Ground-state phase diagram of the lattice gas on the pyrochlore lattice

The infinite pyrochlore lattice has sites (0,0,0), (1,1,0), (1,0,1), (0,1,1), repeated with periods (2,2,0), (2,0,2) and (0,2,2), with metric R² = x² + y² + z². Each site has an occupation n = 0 or 1, and H = Σ V nᵢnⱼ + Σ W nᵢnⱼnₖ − Σ μ nᵢ, counting each pair once, with couplings labelled by symmetry class. W acts on every image of the equilateral triangle (0,0,0), (1,1,0), (1,0,1) (2 per site).

class | R² | example | pairs per site
1 | 2 | (0,0,0) to (1,1,0) | 3

Bound the ground-state energy per site, E₀, for all real V₁, W and μ.

With spatial averages θ = ⟨n⟩, P = ⟨nᵢnⱼ⟩ and T = ⟨nᵢnⱼnₖ⟩, the energy per site is E = −μθ + 3V₁P₁ + 2WT. An inequality that holds in every state of a small cluster can be averaged over all the cluster's symmetry images. That makes it a linear constraint on these moments in any configuration, periodic or not. Below, a, b, c, … are the values on a cluster's sites, in order, and brackets give the classes of their pairs.

On the equilateral triangle a (0,0,0), b (1,1,0), c (1,0,1) [all pairs in class 1; abc in T], ⟨ab(1−c) + ac(1−b) + bc(1−a)⟩ = 3P₁ − 3T, so L₁ = P₁ − T ≥ 0.
On the sites of L₁, ⟨a(1−b)(1−c) + b(1−a)(1−c) + c(1−a)(1−b)⟩ = 3θ − 6P₁ + 3T, so L₂ = θ − 2P₁ + T ≥ 0.
On the sites of L₁, L₃ = ⟨(1−a)(1−b)(1−c)⟩ = 1 − 3θ + 3P₁ − T ≥ 0.
On the regular tetrahedron a (0,0,0), b (1,1,0), c (1,0,1), d (0,1,1), add these lines, whose means follow the arrows:
  a + b + c + d → 4θ
  −2(ab + ac + ad + bc + bd + cd) → −12P₁
  3(abc + abd + acd + bcd) → 12T
Over 2⁴ states the least sum is 0, so L₄ = θ − 3P₁ + 3T ≥ 0.
On the sites of L₄, add:
  −4(a + b + c + d) → −16θ
  4(ab + ac + ad + bc + bd + cd) → 24P₁
  −3(abc + abd + acd + bcd) → −12T
Over 2⁴ states the least sum is −4, so L₅ = 1 − 4θ + 6P₁ − 3T ≥ 0.

These, with the obvious T ≥ 0, enclose a polytope with 5 vertices. As E is linear, its least value at a vertex bounds E₀ from below.

vertex | k with Lₖ = 0 | θ | P₁ | T | E
I | 1, 2, 3, 5 | 1 | 1 | 1 | 3V₁ + 2W − μ
II | 2, 3, 4 | 3/4 | 1/2 | 1/4 | (6V₁ + 2W − 3μ)/4
III | 3, 4, 5 | 1/2 | 1/6 | 0 | (V₁ − μ)/2
IV | 1, 5 | 1/4 | 0 | 0 | −μ/4
V | 1, 2, 4 | 0 | 0 | 0 | 0

Periodic structures realize these:
I: the full lattice.
II: vacancies only where x − y + z ≡ 2 mod 4 (4-site cell, space group R-3m).
III: particles only where y ≡ 1 mod 2 (4-site cell, space group Imma).
IV: particles only where x + y + z ≡ 0 mod 4 (4-site cell, space group R-3m).
V: the empty lattice.

As all 5 are realized, the bound is always exact. A realized vertex is a ground state wherever no adjacent vertex (in brackets) is lower:
I: μ ≥ 6V₁ + 6W (II), μ ≥ 5V₁ + 4W (III), 3μ ≥ 12V₁ + 8W (IV), μ ≥ 3V₁ + 2W (V).
II: 6V₁ + 6W ≥ μ (I), μ ≥ 4V₁ + 2W (III), 3μ ≥ 6V₁ + 2W (V).
III: 5V₁ + 4W ≥ μ (I), 4V₁ + 2W ≥ μ (II), μ ≥ 2V₁ (IV), μ ≥ V₁ (V).
IV: 12V₁ + 8W ≥ 3μ (I), 2V₁ ≥ μ (III), μ ≥ 0 (V).
V: 3V₁ + 2W ≥ μ (I), 6V₁ + 2W ≥ 3μ (II), V₁ ≥ μ (III), μ ≤ 0 (IV).

The last table starts from the box in which each moment has its own range, and admits the Lₖ by cluster size. It counts the region's vertices and those that a structure realizes. The searches whose results were kept took 0.03 s, with candidate clusters and inequalities already listed.

inequalities | vertices | realized | relative volume
none | 8 | 2 | 72.0
up to 3 sites | 4 | 2 | 1.33
up to 4 sites | 5 | 5 | 1.00